Bose–Hubbard model on the honeycomb lattice at filling 3/2

Each site of the infinite honeycomb lattice holds any number of bosons, n = b†b. A site has 3 neighbours.
H = −Σ_⟨ij⟩ K_ij + Σ u_i, with K_ij = b_i†b_j + h.c. and u = 3n(n − 1).
Bound e, the lowest energy per site at mean density ⟨n⟩ = 3/2.

Bounds and percentage ranges are rounded outwards (lower ends down, upper ends up). Gaps and other percentages come from the printed numbers.

Anderson's bound writes H as a sum of overlapping cluster Hamiltonians h, each at least its lowest level. A chemical potential handles the density: replacing u by v = u − 2.4n shifts e by −3.6. Each h conserves N = Σ n, so small N can be diagonalized (levels at or near the minimum are rounded down, to certified floors). For the tail of large N, h is bounded by a sum of one-site floors, since ±K_ij ≤ n_i + n_j.
A bond has h = −K₁₂ + (1/3)(v₁ + v₂). On |2, 1⟩, |3, 0⟩ (symmetrized) it is [−2.4, −√3; −√3, 3.6]. For N = 0…4 the lowest levels are 0, −1.8, −2.836, −2.8642, −1.945. For whole n the floor is n² − 2.8n ≥ 2n − 5.6 on each end, so h ≥ 2N − 11.2, which is at least −1.2 from N = 5 on. So e ≥ 3.6 + 3/2 × (−2.8642) ≥ −0.697.

For the star of bonds around a site, let h be 0.62u − 2.57n at the centre, plus the mean of 0.38u − 0.89n − 1.5K over its 3 neighbours. For N = 0…10 the lowest levels are 0, −2.862, −3.898, −4.638, −5.142, −5.399, −5.403, −5.166, −4.69, −3.97, −3.01. For whole n the floor is 1.86n² − 5.93n ≥ n − 6.42 on the centre and 0.38n² − (353/300)n ≥ n − 3.11 on each of 3 tips, so h ≥ N − 15.75, which is at least −4.75 from N = 11 on. The stars add up to H with u replaced by u − 3.46n, so e ≥ 5.19 − 5.403 ≥ −0.213.

Trial states bound e from above. The best Gutzwiller product of one-site states that was found has probabilities P(0), P(1), … ≈ 0.055, 0.467, 0.404, 0.070, 0.004, <0.001, … with |⟨b⟩| = 1.10. From its unrounded amplitudes, on-site energy 3.825 and hopping −3.63 give e ≤ 0.195. Products of clusters of 2 sites, holding 1/3 of the bonds, give 0.154. Those of 4 sites, holding 1/2 of the bonds, give 0.130.

In the table, a cluster's bonds first have equal weights within a class, each with its share of its ends. Then each u, n and bond gets its own weight. The chemical potential is optimized for every entry. Sectors up to the listed N are certified one by one, on symmetric states, which hold the lowest level by Perron–Frobenius. A double star is a bond and every bond that touches it. Gaps from the reweighted bounds to 0.130 are relative to T = 3.66, the size of the hopping energy in the cluster product.
clusters | sites | N ≤ | states in the largest sector | e ≥ (equal) | e ≥ (reweighted) | gap | seconds
bonds | 2 | 24 | 13 | −0.697 | −0.697 | 23% | 0.1
stars | 4 | 10 | 67 | −0.227 | −0.213 | 9.4% | 0.2
double stars | 6 | 18 | 5273 | −0.141 | −0.110 | 6.6% | 3
hexagons | 6 | 15 | 1353 | −0.161 | −0.161 | 8.0% | 0.4

Once averaged over the lattice's symmetries, a state has the same ⟨n⟩, ⟨u⟩ and ⟨K⟩ throughout each class, and reweighting exploits that. The optimum of the equally weighted double stars has these uncertified averages:
part | averages | its best share of the class's u or K
α: 2 sites of degree 3 | ⟨n⟩ = 1.50, ⟨u⟩ = 3.74 | 0.75
β: 4 sites of degree 1 | ⟨n⟩ = 1.50, ⟨u⟩ = 3.55 | 0.25
1 bond α–α | ⟨K⟩ = 2.41 | 0.36
4 bonds α–β | ⟨K⟩ = 2.57 | 0.64
After reweighting, ⟨u⟩ = 3.68 on sites and ⟨K⟩ = 2.53 on bonds. Leaving the weights of n, of u or of the bonds unoptimized gives −0.122, −0.132 or −0.133. With all weights free, also making equivalent sites agree on every P(n) up to n = 5 adds nothing visible. At the reweighted optimum (−0.110) the 6-site cluster has N = 9, and P(n) ≈ 0.047, 0.469, 0.423, 0.059, 0.002, <0.001, … on a site of degree 3, against 0.053, 0.468, 0.409, 0.067, 0.003, <0.001, … in the cluster product. Thus −0.110 ≤ e ≤ 0.130, and the Gutzwiller bound is too high by 1.7% to 8.4% of T.

With the hopping scaled by s, using reweighted double stars:
s | e ≥ | Gutzwiller e ≤ | its largest |⟨b⟩|
1/4 | 2.415 | 2.525 | 0.88
1/2 | 1.665 | 1.863 | 0.99
3/4 | 0.811 | 1.071 | 1.06
5/4 | −1.077 | −0.737 | 1.13
3/2 | −2.075 | −1.707 | 1.15
2 | −4.134 | −3.721 | 1.17
As e is concave in s, the true hopping energy at s = 1 is at least (−4.134 − 0.13)/1 = −4.264 and at most (0.13 − 1.665)/0.5 = −3.07.